Bottom of the lowest band, from local energies, in a centred rectangular lattice with plane group c2mm

A particle in the infinite continuum has H = −∇² + V, where

V = −2.5 C₁ + 1.5 C₂
C₁ = cos x cos y
C₂ = cos 2x cos 2y

The coordinates are the phases bᵢ·r of the conventional cell's reciprocal basis, so ∇² = ∂x² + 2∂y², with energies in units of ħ²b₁²/2m. Reciprocal vectors G = (h, j) have integer entries with h + j even, and |G|² = h² + 2j². Bound the least energy E₀, which is measured from V's mean.

Bounds are rounded outwards (lower ones down, upper ones up). Percentages come from the printed numbers.

Term by term V ≥ −(2.5×1 + 1.5×1) = −4, and subdividing the cell proves V ≥ v = −2.03. To improve on E₀ ≥ −2.03, write H = (∇ + ∇S)†·(∇ + ∇S) + ε, with S real and periodic. Here ε = V + ∇²S − |∇S|² is the local energy of exp(−S). The first term is nonnegative and annihilates exp(−S), so min ε ≤ E₀ ≤ max ε (Barta).

Build S from C₁ and C₂. Each symmetrized wave C below has −∇²C = tC, so its coefficient in ∇Cᵢ·∇Cⱼ is that in CᵢCⱼ times (tᵢ + tⱼ − t)/2.

wave | t | size at most
C₁ | 3 | 1
C₂ | 12 | 1
C₃ = cos 2x | 4 | 1
C₄ = cos 2y | 8 | 1
C₅ = cos 3x cos y | 11 | 1
C₆ = cos 4x | 16 | 1
C₇ = cos x cos 3y | 19 | 1
C₈ = cos 3x cos 3y | 27 | 1
C₉ = cos 4y | 32 | 1
C₁₀ = cos 4x cos 4y | 48 | 1

C₁² = 1/4 + (1/4) C₃ + (1/4) C₄ + (1/4) C₂, so |∇C₁|² = 3/4 + (1/4) C₃ − (1/4) C₄ − (3/4) C₂
C₁C₂ = (1/4) C₁ + (1/4) C₅ + (1/4) C₇ + (1/4) C₈, so ∇C₁·∇C₂ = (3/2) C₁ + (1/2) C₅ − (1/2) C₇ − (3/2) C₈
C₂² = 1/4 + (1/4) C₆ + (1/4) C₉ + (1/4) C₁₀, so |∇C₂|² = 3 + C₆ − C₉ − 3 C₁₀

For S = s₁C₁ + s₂C₂, ε has mean −0.75 s₁² − 3 s₂², and its terms include C₁ times −2.5 − 3 s₁ − 3 s₁s₂ and C₂ times 1.5 − 12 s₂ + 0.75 s₁².

The coefficients −5/6 and 0.125 would make ∇²S cancel V. Tuned for a term-by-term estimate, S = −0.72 C₁ + 0.16 C₂ gives
ε = −0.4656 + 0.0056 C₁ − 0.0312 C₂ − 0.1296 C₃ + 0.1296 C₄ + 0.1152 C₅ − 0.0256 C₆ − 0.1152 C₇ − 0.3456 C₈ + 0.0256 C₉ + 0.0768 C₁₀.
The waves add up to at most 1.0000 in size, so E₀ ≥ −1.466.

Tuned for the true minimum, S = −0.54 C₁ + 0.11 C₂ gives
ε = −0.255 − 0.7018 C₁ + 0.3987 C₂ − 0.0729 C₃ + 0.0729 C₄ + 0.0594 C₅ − 0.0121 C₆ − 0.0594 C₇ − 0.1782 C₈ + 0.0121 C₉ + 0.0363 C₁₀.
At (0, π/2), ε ≈ −0.763, and subdivision proves −0.766 ≤ ε ≤ 1.07 everywhere.

Since min ε is concave in S, it can be maximized numerically, and then proved by subdivision. The listed waves join S in order of their terms' sizes in the last ε above. The shortfall is measured from the upper end of −0.460260 ≤ E₀ ≤ −0.460259, which Ritz's method and a Schur complement give in 475 fully symmetric functions (the ground state is positive, so it has that symmetry).

waves in S | rounded coefficients of C₁, C₂ | E₀ ≥ | relative shortfall | time
C₁ and C₂ | −0.55, 0.11 | −0.735 | 60% | 19 ms
+ C₃, C₈ | −0.63, 0.14 | −0.597 | 30% | 38 ms
+ C₄, C₅, C₇ | −0.65, 0.14 | −0.552 | 20% | 56 ms
+ C₆, C₉, C₁₀ | −0.68, 0.15 | −0.502 | 9.1% | 60 ms
+ 10 more from the previous row's ε | −0.71, 0.15 | −0.4656 | 1.2% | 0.2 s
+ 20 more from the previous row's ε | −0.72, 0.15 | −0.46045 | 0.041% | 0.8 s

The dual of the first row minimizes the energy over densities subject only to the uncertainty relation ⟨−∇²⟩ ≥ (9/4) ⟨C₁⟩²/⟨3/4 + (1/4) C₃ − (1/4) C₄ − (3/4) C₂⟩ and those for other mixtures of C₁ and C₂. These means are uncertified:

mean of | relaxed density | ground state
C₁ | 0.41 | 0.32
C₂ | −0.044 | −0.015
−∇² | 0.37 | 0.35

Second-order perturbation theory gives −2.5²×(1/4)/3 − 1.5²×(1/4)/12 ≈ −0.5677, which is provably too low, by about 23% of |E₀|.